14 + 2 unequal charges on the sphere S² with the Coulomb repulsion 1/r

16 classical particles lie on the unit sphere in ℝ³: 14 of kind A with charge q = 1 and 2 of kind B with charge q = 2. A pair at chord distance r has the energy qq′ times 1/r. Enclose the lowest total energy E₀.

Bounds are rounded outwards (lower ones down, upper ones up). Unless stated otherwise, gaps come from the printed bounds, and shares of the gap are rounded so that they add up.

With t = x·y = 1 − r²/2, two unit charges have f(t) = 1/(2 − 2t)^(1/2). The zonal polynomials of S² are P₁ = t, P₂ = (3t² − 1)/2, P₃ = (5t³ − 3t)/2, P₄ = (35t⁴ − 30t² + 3)/8, … By the addition theorem, Σ_ij z_i z_j P_k(t_ij) ≥ 0 for any weights z.

First take z = q. Then any h = Σ c_k P_k ≤ f with c₁, c₂, … ≥ 0 gives E₀ ≥ [324c₀ − 22h(1)]/2, as Σq = 18 and Σq² = 22. That is the Delsarte–Yudin problem for M = 162/11 ≈ 14.727 equal particles. If their low multipoles vanished, a particle's partners would have Σ t^j = M⟨t^j⟩ − 1, with the uniform average ⟨t^j⟩, that is −1, 3.9091, −1, 1.9455, −1, 1.1039, … The best h of degree m touches f at the nodes t of their Gauss or Radau rule, with weights w, and proves 11 Σ w f. The table uses the unrounded t and w.
m | t (w) | f(t) | lower bound
1 | −0.073 (13.73) | 0.6827 | 103.0
2 | −1 (3.37), 8/35 (10.36) | 0.5000, 0.8051 | 110.26
3 | −0.622 (6.6), 0.436 (7.13) | 0.5552, 0.9414 | 114.11
4 | −1 (1.39), −0.389 (6.59), 0.514 (5.75) | 0.5000, 0.6000, 1.014 | 115.267
5 | −0.840 (2.97), −0.229 (5.65), 0.545 (5.11) | 0.5213, 0.6379, 1.048 | 115.591

A single h touches f at the same t for all pairs, whatever their charges. Instead give pairs of the kinds a and b their own h_ab = c_ab + Σ G_k[a, b] P_k ≤ f. If the matrices G_k are positive semidefinite, each multipole term T_k = ½ Σ_ij q_i q_j G_k[a_i, a_j] P_k(t_ij) is nonnegative, and E is a constant plus Σ_pairs qq′(f − h_ab) + Σ T_k. A certificate of degree 4, checked in interval arithmetic, is
h_AA = 0.8459 + 0.573 P₁ + 0.342 P₂ + 0.173 P₃ + 0.058 P₄
h_AB = 0.8317 + 0.525 P₁ + 0.281 P₂ + 0.119 P₃ + 0.031 P₄
h_BB = 0.8147 + 0.482 P₁ + 0.231 P₂ + 0.082 P₃ + 0.017 P₄
The G_k pass an exact positivity test, with determinants 0.00056, 4.1×10⁻⁵, 2.5×10⁻⁵, 2.5×10⁻⁵. The constant is qq′c_ab for each pair, less ½q² Σ_k G_k[a, a] for each particle:
E₀ ≥ 91 × 0.8459 + 56 × 0.8317 + 4 × 0.8147 − 7 × 1.146 − 4 × 0.812 = 115.5409.

Semidefinite programs give the best certificates. The middle columns are the dual optimum's nearest shell with at least 0.05 partners, as t (partners), and are uncertified.
degree | A around A | A around B | B around B | lower bound | seconds
1 | −0.046 (13) | −0.108 (14) | −0.174 (1) | 103.1 | 0.07
2 | 0.266 (9.9) | 0.176 (10.21) | 0.076 (1) | 110.36 | 0.1
4 | 0.572 (5.2) | 0.419 (6.74) | 0.242 (0.24) | 115.563 | 0.2
5 | 0.618 (4.31) | 0.431 (6.83) | −0.977 (1) | 116.007 | 0.2
6 | 0.613 (4.3) | 0.472 (6.01) | −0.519 (0.77) | 116.0681 | 0.3
10 | 0.615 (4.25) | 0.473 (5.99) | −0.496 (1) | 116.0778 | 0.5
18 | 0.616 (4.23) | 0.473 (5.99) | −0.493 (1) | 116.0802 | 0.95

The best of 800 numerical descents (point group C2v) has its nearest pairs in these ranges (up to four in a row).
pairs | t (partners) | energy of all such pairs
A around A | 0.7 to 0.66 (1.57), 0.6 to 0.56 (2.71), 0.03 to −0.04 (1.71), −0.13 to −0.29 (3) | 71.5547
A around B | 0.48 to 0.46 (6), −0.17 to −0.23 (3), −0.33 (2), −0.83 to −0.88 (3) | 42.1977
B around B | −0.41 (1) | 2.3802
So 116.0802 ≤ E₀ ≤ 116.1326. Relative to the correlation energy (the 34.87 saved over random positions), the gap is 1.6% with a single h of degree 5, and with matrices 37% at degree 1, 17% at 2, 1.6% at 4, 0.36% at 5, 0.18% at 6, 0.16% at 10 and 0.15% at 18.

From unrounded values, the last gap comes from f − h on AA pairs (48%), T₄ (15%), T₃ (12%), T₆ (6%) and other terms, each no larger (19% in all). In the degree-18 certificate, the top eigenvectors of G₁, G₂, …, times the charges, weight a B 1.78, 1.55, 1.25, 0.84, 0.31, −0.83 times as much as an A, against the charge ratio 2.